Three Coulomb attractions of strengths 1, 1 and 2 between masses 2, 3 and 12

In the 3D continuum (ħ = 1), three particles with masses 2, 3 and 12 have
H = p₁²/4 + p₂²/6 + p₃²/24 − 1/r₁₂ − 1/r₁₃ − 2/r₂₃.
E is the bottom of the spectrum at zero total momentum.

Final and intermediate bounds are rounded outwards (lower ones down, upper ones up), with their coefficients rounded in the safe direction. Gaps come from the printed bounds.

1. Pairs. If the momentum k is conjugate to a separation r, then ak² − g/r is a hydrogen atom, so at least −g²/(4a). A sum of such terms is at least the sum of their minima. If each particle splits its kinetic energy equally among its pairs, they get a = 5/24, 7/48, 5/48, and E ≥ −(1/(5/24) + 1/(7/48) + 4/(5/48))/4 = −438/35 ≥ −12.515.

2. Pairs at zero total momentum. Each of these momenta is conjugate to its pair's separation, and is squared using p₁ + p₂ + p₃ = 0:
k₁₂ = 0.8p₁ − p₂/5, k₁₂² = 0.8p₁² + p₂²/5 − 0.16p₃²
k₁₃ = 0.9p₁ − p₃/10, k₁₃² = 0.9p₁² − 0.09p₂² + p₃²/10
k₂₃ = 0.73p₂ − 0.27p₃, k₂₃² = −0.1971p₁² + 0.73p₂² + 0.27p₃²
The kinetic energy is at least 0.178k₁₂² + 0.163k₁₃² + 0.199k₂₃², term by term:
p₁²: 0.8·0.178 + 0.9·0.163 − 0.1971·0.199 ≤ 1/4
p₂²: 0.2·0.178 − 0.09·0.163 + 0.73·0.199 ≤ 1/6
p₃²: −0.16·0.178 + 0.1·0.163 + 0.27·0.199 ≤ 1/24
So E ≥ −(1/0.178 + 1/0.163 + 4/0.199)/4 ≥ −7.964.

3. Local energy. The positive ψ = exp(−1.2r₁₂ − 12r₁₃/7 − 4.8r₂₃) cancels every 1/r, and by Barta's inequality E is at least the least value of
Hψ/ψ = −0.6 − 6/7 − 4.8 − (36/35)·cos θ₁ − 1.92·cos θ₂ − (24/35)·cos θ₃,
where θᵢ is the triangle's angle at i. With unit vectors eᵢ along the opposite sides, taken round the triangle, Σ wᵢ cos θᵢ = w₁w₂w₃(Σ 1/wᵢ² − |Σ eᵢ/wᵢ|²)/2. Dropping the square leaves (1.92·(36/35)/(24/35) + 1.92·(24/35)/(36/35) + (36/35)·(24/35)/1.92)/2 = 2773/1225. So E ≥ −8.521.

4. A trial state. Any state's mean energy bounds E from above. Put r₁₂ = x + y, r₁₃ = x + z, r₂₃ = y + z, with volume r₁₂r₁₃r₂₃ dx dy dz. For the weight exp(−αx − βy − γz), let Π = αβγ. In units of 1/Π³, the overlap (the integral of 1) is 2(α + β + γ)(αβ + αγ + βγ) − 4Π, and the integral of 1/r₁₂ is 2α²β² + (α + β + γ)Π. By parts, ψ = e^(−F) has ⟨p²⟩ = ⟨∇²F⟩/2. Take ψ = exp(−r₁₂ − 2r₁₃ − 9r₂₃/2).
ψ² has (α, β, γ) = (6, 11, 13), Π = 858 and overlap 2·30·287 − 4·858 = 13788. 1/r₁₂ gives 2·66² + 25740 = 34452, 1/r₁₃ gives 2·78² + 25740 = 37908 and 1/r₂₃ gives 2·143² + 25740 = 66638.
Then p₁² gives 34452 + 2·37908 = 110268, p₂² gives 34452 + (9/2)·66638 = 334323 and p₃² gives 2·37908 + (9/2)·66638 = 375687. The kinetic energy is (1/4)·110268 + (1/6)·334323 + (1/24)·375687 = 791529/8 and the net attraction is 34452 + 37908 + 2·66638 = 205636.
Multiplying the exponents by λ gives ⟨H⟩ ≤ 7.1759λ² − 14.914λ. At λ ≈ 1.039, E ≤ −14.914²/(4·7.1759) ≤ −7.749.

Result: −7.964 ≤ E ≤ −7.749. Relative to the trial state's total binding, 7.749, the gaps are 61.5% (equal shares), 2.8% (tuned shares) and 10.0% (local energy). A large basis gives −7.759 (uncertified), 0.205 above the lower bound and 0.01 below the upper.

Since ⟨k²⟩ ≥ ⟨1/r⟩², step 2 also shows that the true ground state has Σ a(⟨1/r⟩ − g/(2a))² ≤ 7.964 − 7.749 = 0.215. Hence
⟨1/r₁₂⟩ lies within √(0.215/0.178) of 1/(2·0.178), so between 1.70 and 3.91; the trial state has 2.60.
⟨1/r₁₃⟩ lies within √(0.215/0.163) of 1/(2·0.163), so between 1.91 and 4.22; the trial state has 2.86.
⟨1/r₂₃⟩ lies within √(0.215/0.199) of 2/(2·0.199), so between 3.98 and 6.07; the trial state has 5.02.

Second case. Three particles with masses 2, 3 and 12 have
H = p₁²/4 + p₂²/6 + p₃²/24 − 1/r₁₂ − 2/r₁₃ − 1/r₂₃.

1. Pairs. If each particle splits its kinetic energy equally among its pairs, they get a = 5/24, 7/48, 5/48, and E ≥ −(1/(5/24) + 4/(7/48) + 1/(5/48))/4 = −366/35 ≥ −10.458.

2. Pairs at zero total momentum.
k₁₂ = 0.44p₁ − 0.56p₂, k₁₂² = 0.44p₁² + 0.56p₂² − 0.2464p₃²
k₁₃ = 0.8p₁ − p₃/5, k₁₃² = 0.8p₁² − 0.16p₂² + p₃²/5
k₂₃ = 0.78p₂ − 0.22p₃, k₂₃² = −0.1716p₁² + 0.78p₂² + 0.22p₃²
The kinetic energy is at least 0.166k₁₂² + 0.252k₁₃² + 0.146k₂₃², term by term:
p₁²: 0.44·0.166 + 0.8·0.252 − 0.1716·0.146 ≤ 1/4
p₂²: 0.56·0.166 − 0.16·0.252 + 0.78·0.146 ≤ 1/6
p₃²: −0.2464·0.166 + 0.2·0.252 + 0.22·0.146 ≤ 1/24
So E ≥ −(1/0.166 + 4/0.252 + 1/0.146)/4 ≥ −7.187.

3. Local energy. The positive ψ = exp(−1.2r₁₂ − 24r₁₃/7 − 2.4r₂₃) cancels every 1/r, and by Barta's inequality E is at least the least value of
Hψ/ψ = −0.6 − 24/7 − 1.2 − (72/35)·cos θ₁ − 0.96·cos θ₂ − (24/35)·cos θ₃,
where θᵢ is the triangle's angle at i. Dropping the square leaves ((72/35)·0.96/(24/35) + (72/35)·(24/35)/0.96 + 0.96·(24/35)/(72/35))/2 = 572/245. So E ≥ −7.564.

4. A trial state. Take ψ = exp(−r₁₂ − 3r₁₃ − 5r₂₃/2).
ψ² has (α, β, γ) = (8, 7, 11), Π = 616 and overlap 2·26·221 − 4·616 = 9028. 1/r₁₂ gives 2·56² + 16016 = 22288, 1/r₁₃ gives 2·88² + 16016 = 31504 and 1/r₂₃ gives 2·77² + 16016 = 27874.
Then p₁² gives 22288 + 3·31504 = 116800, p₂² gives 22288 + (5/2)·27874 = 91973 and p₃² gives 3·31504 + (5/2)·27874 = 164197. The kinetic energy is (1/4)·116800 + (1/6)·91973 + (1/24)·164197 = 410963/8 and the net attraction is 22288 + 2·31504 + 27874 = 113170.
Multiplying the exponents by λ gives ⟨H⟩ ≤ 5.6902λ² − 12.535λ. At λ ≈ 1.101, E ≤ −12.535²/(4·5.6902) ≤ −6.903.

Result: −7.187 ≤ E ≤ −6.903. Relative to the trial state's total binding, 6.903, the gaps are 51.5% (equal shares), 4.1% (tuned shares) and 9.6% (local energy). A large basis gives −6.917 (uncertified).

Since ⟨k²⟩ ≥ ⟨1/r⟩², step 2 also shows that the true ground state has Σ a(⟨1/r⟩ − g/(2a))² ≤ 7.187 − 6.903 = 0.284. Hence
⟨1/r₁₂⟩ lies within √(0.284/0.166) of 1/(2·0.166), so between 1.70 and 4.33; the trial state has 2.72.
⟨1/r₁₃⟩ lies within √(0.284/0.252) of 2/(2·0.252), so between 2.90 and 5.03; the trial state has 3.84.
⟨1/r₂₃⟩ lies within √(0.284/0.146) of 1/(2·0.146), so between 2.02 and 4.82; the trial state has 3.40.

Third case. Three particles with masses 2, 3 and 12 have
H = p₁²/4 + p₂²/6 + p₃²/24 − 1/r₁₂ − 3/r₁₃ − 1/r₂₃.

1. Pairs. If each particle splits its kinetic energy equally among its pairs, they get a = 5/24, 7/48, 5/48, and E ≥ −(1/(5/24) + 9/(7/48) + 1/(5/48))/4 = −666/35 ≥ −19.029.

2. Pairs at zero total momentum.
k₁₂ = p₁/3 − 2p₂/3, k₁₂² = p₁²/3 + 2p₂²/3 − 2p₃²/9
k₁₃ = 0.8p₁ − p₃/5, k₁₃² = 0.8p₁² − 0.16p₂² + p₃²/5
k₂₃ = 7p₂/8 − p₃/8, k₂₃² = −7p₁²/64 + 7p₂²/8 + p₃²/8
The kinetic energy is at least 0.137k₁₂² + 0.274k₁₃² + 0.136k₂₃², term by term:
p₁²: (1/3)·0.137 + 0.8·0.274 − (7/64)·0.136 ≤ 1/4
p₂²: (2/3)·0.137 − 0.16·0.274 + (7/8)·0.136 ≤ 1/6
p₃²: −(2/9)·0.137 + 0.2·0.274 + (1/8)·0.136 ≤ 1/24
So E ≥ −(1/0.137 + 9/0.274 + 1/0.136)/4 ≥ −11.875.

3. Local energy. The positive ψ = exp(−1.2r₁₂ − 36r₁₃/7 − 2.4r₂₃) cancels every 1/r, and by Barta's inequality E is at least the least value of
Hψ/ψ = −0.6 − 54/7 − 1.2 − (108/35)·cos θ₁ − 0.96·cos θ₂ − (36/35)·cos θ₃,
where θᵢ is the triangle's angle at i. Dropping the square leaves ((108/35)·(36/35)/0.96 + (108/35)·0.96/(36/35) + (36/35)·0.96/(108/35))/2 = 797/245. So E ≥ −12.768.

4. A trial state. Take ψ = exp(−r₁₂/2 − 5r₁₃/2 − 3r₂₃/2).
ψ² has (α, β, γ) = (6, 4, 8), Π = 192 and overlap 2·18·104 − 4·192 = 2976. 1/r₁₂ gives 2·24² + 3456 = 4608, 1/r₁₃ gives 2·48² + 3456 = 8064 and 1/r₂₃ gives 2·32² + 3456 = 5504.
Then p₁² gives (1/2)·4608 + (5/2)·8064 = 22464, p₂² gives (1/2)·4608 + (3/2)·5504 = 10560 and p₃² gives (5/2)·8064 + (3/2)·5504 = 28416. The kinetic energy is (1/4)·22464 + (1/6)·10560 + (1/24)·28416 = 8560 and the net attraction is 4608 + 3·8064 + 5504 = 34304.
Multiplying the exponents by λ gives ⟨H⟩ ≤ 2.87635λ² − 11.5268λ. At λ ≈ 2.004, E ≤ −11.5268²/(4·2.87635) ≤ −11.548.

Result: −11.875 ≤ E ≤ −11.548. Relative to the trial state's total binding, 11.548, the gaps are 64.8% (equal shares), 2.8% (tuned shares) and 10.6% (local energy). A large basis gives −11.564 (uncertified).

Since ⟨k²⟩ ≥ ⟨1/r⟩², step 2 also shows that the true ground state has Σ a(⟨1/r⟩ − g/(2a))² ≤ 11.875 − 11.548 = 0.327. Hence
⟨1/r₁₂⟩ lies within √(0.327/0.137) of 1/(2·0.137), so between 2.10 and 5.20; the trial state has 3.10.
⟨1/r₁₃⟩ lies within √(0.327/0.274) of 3/(2·0.274), so between 4.38 and 6.57; the trial state has 5.43.
⟨1/r₂₃⟩ lies within √(0.327/0.136) of 1/(2·0.136), so between 2.12 and 5.23; the trial state has 3.71.